Is there a gap in a qubit chain with the moves 0000 ↔ 0001 and 0011 ↔ 1110?

Each site of an infinite chain has the states |0⟩, |1⟩, and H = Σhᵢ, where hᵢ acts on 4 consecutive sites as 3P₁ + P₂, with orthogonal projectors on
P₁: 3|0000⟩ − |0001⟩
P₂: |0011⟩ − |1110⟩
Bound Δ, the infimum of the positive spectrum over all finite defects and domain walls between zero-energy states.

Lower bounds on the levels εₘ are rounded down.

Up to period 3, the repeating patterns on which no term acts are 1, 01, 001 and 011.

On 5 sites, h₁+h₂ splits the strings on which it acts into connected classes:
00000 00001 00010 00011 01110: [[54,−9,−9,0,0], [−9,30,0,−9,0], [−9,0,3,0,0], [0,−9,0,8,−5], [0,0,0,−5,5]]/10, characteristic polynomial x(2000x⁴ − 20000x³ + 55500x² − 41400x + 4887), eigenvalues 0, 0.145, 0.942, 3.07, 5.85
00110 11100 (and 2 more with this spectrum): [[1,−1], [−1,1]]/2, eigenvalues 0, 1
10000 10001: [[27,−9], [−9,3]]/10, eigenvalues 0, 3

On 7 sites, h₁+h₂+h₃+h₄ has these classes:
the 24 strings connected to 0000000: eigenvalues 0.0000298, 0.00762, 0.00973, 0.102, …
0010000 0010001 (and 2 more with this spectrum): [[27,−9], [−9,3]]/10, eigenvalues 0, 3
0010011 0011110 1110110 (and 1 more with this spectrum): [[1,−1,0], [−1,2,−1], [0,−1,1]]/2, eigenvalues 0, 1/2, 3/2
0011000 0011001 1110000 1110001: [[5,0,−5,0], [0,5,0,−5], [−5,0,32,−9], [0,−5,−9,8]]/10, characteristic polynomial x(x − 1)(2x² − 8x + 3), eigenvalues 0, (4 − √10)/2, 1, (4 + √10)/2
0011010 1110010 (and 10 more with this spectrum): [[1,−1], [−1,1]]/2, eigenvalues 0, 1
0100000 0100001 0100010 0100011 0101110 (and 1 more with this spectrum): [[54,−9,−9,0,0], [−9,30,0,−9,0], [−9,0,3,0,0], [0,−9,0,8,−5], [0,0,0,−5,5]]/10, characteristic polynomial x(2000x⁴ − 20000x³ + 55500x² − 41400x + 4887), eigenvalues 0, 0.145, 0.942, 3.07, 5.85
the 12 strings connected to 1000000: eigenvalues 0, 0.00767, 0.145, 0.183, 0.200, …

Lower bounds. Let εₘ be the least nonzero level of m consecutive terms with open ends. Terms more than 3 apart commute, so their products are ≥ 0, and ‖h‖ ≤ 3. Squaring the block and adding its translates, as Knabe did, then gives Δ ≥ (mεₘ − 3² × 3)/(m − 3), which no length below makes positive. A semidefinite program also looks for a γ for which H² − γH splits into positive m-term pieces and positive distant products, so Δ ≥ γ.
m | largest matrix | εₘ ≥ | in the class of | unknowns in the program | γ | seconds
4 | 24 | 0.00002 | 0000000 | 85 | fails (≈ −4.5) | 0.07
5 | 49 | 0.00002 | 10000000 | 412 | fails (≈ −0.70) | 0.2
6 | 100 | 0.00002 | 010000000 | – | not run | 0.04
7 | 200 | 0.00002 | 0010000000 | – | not run | 0.09
8 | 401 | 0.00002 | 10010000000 | – | not run | 0.3

Upper bounds. H maps a finite defect in such patterns only to other shapes and positions of it, and any positive level among these is at least Δ (z is the Bloch phase per step, tried at ±1). A search of hundreds of defects for low levels gave these examples:
- …1010 0 111… and …0101 1110 111… form a closed class, which stays in place. On it 2H = [[1,−1], [−1,1]]. Here there is 1 zero mode, and the next level is 1.
- …1010 0100 111…, …1010 011110 111… and …0101 1110110 111… form a closed class, which stays in place. On it 2H = [[1,−1,0], [−1,2,−1], [0,−1,1]]. Here there is 1 zero mode, and the next level is 1/2.
- …111 0 011011… only hops, in steps of 3. On it 2H = 2 − z − z⁻¹. Its rank is 0 at z = 1 but 1 at z = −1. So a band rises continuously from zero, as about 4.5 times the squared change in wave number.

Hence Δ = 0, and no block of any length could give a positive bound.